Ground-state bootstrap of an anharmonic well in a magnetic field

A spinless particle of unit mass and charge moves in ℝ², with ħ = 1, in a uniform field B = 2 across the plane. H = ½(p − A)² + V, with A = ½B(−y, x) and
  V = 2x² + 0.25x⁴ − 0.5y² + y⁴ − 0.25x²y − 0.1y³.
Bound the ground energy E₀ on both sides.

Bounds, including those on V and trial energies, are rounded outwards (lower ones down, upper ones up). Widths, growth factors and percentages come from the printed numbers, and keep two significant digits.

Expanded,
  H = 0.5p_x² + 0.5p_y² − xp_y + yp_x + 0.25x⁴ + y⁴ − 0.25x²y − 0.1y³ + 2.5x².
Means are averaged over the symmetry x → −x with complex conjugation. The equations of motion are
  i[H, x] = p_x + y
  i[H, y] = p_y − x
  i[H, p_x] = p_y − x³ + 0.5xy − 5x
  i[H, p_y] = −p_x − 4y³ + 0.25x² + 0.3y²
and stationarity gives
  O = x: ⟨p_x⟩ + ⟨y⟩ = 0
  O = p_y: −⟨p_x⟩ − 4⟨y³⟩ + 0.25⟨x²⟩ + 0.3⟨y²⟩ = 0
  O = xy: ⟨xp_y⟩ + ⟨yp_x⟩ − ⟨x²⟩ + ⟨y²⟩ = 0
  O = xp_x: ⟨p_x²⟩ + ⟨xp_y⟩ + ⟨yp_x⟩ − ⟨x⁴⟩ + 0.5⟨x²y⟩ − 5⟨x²⟩ = 0
  O = yp_y: ⟨p_y²⟩ − ⟨xp_y⟩ − ⟨yp_x⟩ − 4⟨y⁴⟩ + 0.25⟨x²y⟩ + 0.3⟨y³⟩ = 0
No operator lowers the ground energy, so ⟨O†[H, O]⟩ ≥ 0:
  O = x − iy: −⟨xp_y⟩ + ⟨yp_x⟩ + ⟨x²⟩ + ⟨y²⟩ + 1 ≥ 0
  O = p_x + ip_y: −⟨p_x²⟩ − ⟨p_y²⟩ + ⟨x³p_y⟩ − 4⟨y³p_x⟩ + 0.25⟨x²p_x⟩ − 0.5⟨xyp_y⟩ + 0.3⟨y²p_x⟩ + 5⟨xp_y⟩ + 1.5⟨x²⟩ + 6⟨y²⟩ − 0.55⟨y⟩ + 2.5 ≥ 0
  O = p_x − ip_y: ⟨p_x²⟩ + ⟨p_y²⟩ − ⟨x³p_y⟩ + 4⟨y³p_x⟩ − 0.25⟨x²p_x⟩ + 0.5⟨xyp_y⟩ − 0.3⟨y²p_x⟩ − 5⟨xp_y⟩ + 1.5⟨x²⟩ + 6⟨y²⟩ − 0.55⟨y⟩ + 2.5 ≥ 0
  O = p_x − ix: −⟨p_x²⟩ + ⟨xp_y⟩ − ⟨yp_x⟩ − ⟨x⁴⟩ + 0.5⟨x²y⟩ − 3.5⟨x²⟩ − 0.25⟨y⟩ + 3 ≥ 0
  O = p_y − iy: −⟨p_y²⟩ + ⟨xp_y⟩ − ⟨yp_x⟩ − 4⟨y⁴⟩ + 0.25⟨x²y⟩ + 0.3⟨y³⟩ + 6⟨y²⟩ − 0.3⟨y⟩ + 0.5 ≥ 0
Products of x and p are Weyl-ordered.

The lowest Landau level and V ≥ −0.077, which a sum of squares proves, give E₀ ≥ 0.923. With mixed moments, H equals 1.51 + v†Gv, where the positive pivots of G's Gaussian elimination show that it is a sum of squares:
  v = (ip_y, p_x, y², x², y, ix, 1), G = [0.5, 0.28, 0.03, −0.11, 0.65, −0.5, −0.01; 0.28, 0.5, 0, 0, 0.5, −1.1, 0; 0.03, 0, 1, 0, −0.05, 0.01, −0.46; −0.11, 0, 0, 0.25, −0.125, −0.04, −0.046; 0.65, 0.5, −0.05, −0.125, 0.92, −0.98, 0.03; −0.5, −1.1, 0.01, −0.04, −0.98, 2.592, 0; −0.01, 0, −0.46, −0.046, 0.03, 0, 0.24], pivots ≈ 0.50, 0.34, 1.0, 0.21, 0.014, 0.13, 0.019
So E₀ ≥ 1.51.

By themselves, squares O†O with O above weight 2 add nothing, since their leading terms can't cancel. They count in the rows that impose both ⟨O†O⟩ ≥ 0 and ⟨O†[H, O]⟩ ≥ 0. The weights are 1 for x and y and 2 for each momentum. The table has the least and greatest ⟨H⟩ that the constraints allow, for all O up to a weight, from exactly checked semidefinite duals. The width between them is relative to E₀ − min V ≈ 1.88.

constraints | free moments | lower | upper | width | seconds
squares only | 16 | 1.56 | none | — | 0.02
both, weight 2 | 13 | 1.56 | 2.15 | 0.31 | 0.04
both, weight 3 | 27 | 1.8052 | 1.841 | 0.019 | 0.08
both, weight 4 | 43 | 1.808295 | 1.80858 | 1.5×10⁻⁴ | 0.3
both, weight 5 | 70 | 1.80830820 | 1.80830834 | 7.4×10⁻⁸ | 2

A trial state with 46 oscillator states a mode gives E₀ ≤ 1.80830825. With constraints left out at weight 4, each bound's distance from the opposite end of the best interval, [1.80830820, 1.80830825], grows by the factor in brackets:

restriction | lower | upper
momenta appear in no product | 1.7999 (×630) | 2.14 (×1200)
no product of two momenta | 1.80815 (×12) | 1.80891 (×2.2)
no O above weight 2 mixes variables | 1.80770 (×46) | 1.8127 (×16)
⟨O†[H, O]⟩ ≥ 0 only to weight 3, stationarity kept | 1.8053 (×230) | 1.841 (×120)
⟨O†O⟩ only to weight 3 | 1.8069 (×110) | 1.8180 (×36)

With ⟨H⟩ at most the trial state's energy, the constraints bound other means, beside uncertified values.

mean of | certified at weight 4 | an optimum with squares only
L = xp_y − yp_x | [0.02475, 0.02487] | 0.100
x² + y² | [0.50946, 0.50961] | 0.66
y | [0.06214, 0.06232] | 0.042
x² − y² | [−0.10042, −0.10027] | −0.26
(x² + y²)² | [0.49713, 0.49725] | 0.44

The trial states (x + iy)ᵐ exp(−(x² + y²)/4v) have energies
  m = 0: 0.25/v + 2.5v + 3.75v² ≤ 1.858 at v = 0.24
  m = 1: 0.5/v − 1 + 5v + 11.25v² ≤ 2.918 at v = 0.22
At B = 0, weight 4 and a trial state put the ground energy in [1.552613, 1.552635], so the diamagnetic shift is in [0.2556732, 0.2556953]. Keeping the zero-field state adds B²⟨x² + y²⟩/8 ≈ 0.2817, which is 10% above the shift's upper bound. In other fields, at weight 4:

B | E₀ | ⟨xp_y − yp_x⟩
1 | [1.61921, 1.61981] | [0.0113, 0.0118]
3 | [2.09414, 2.09426] | [0.0402, 0.0407]
4 | [2.448365, 2.448446] | [0.0592, 0.0596]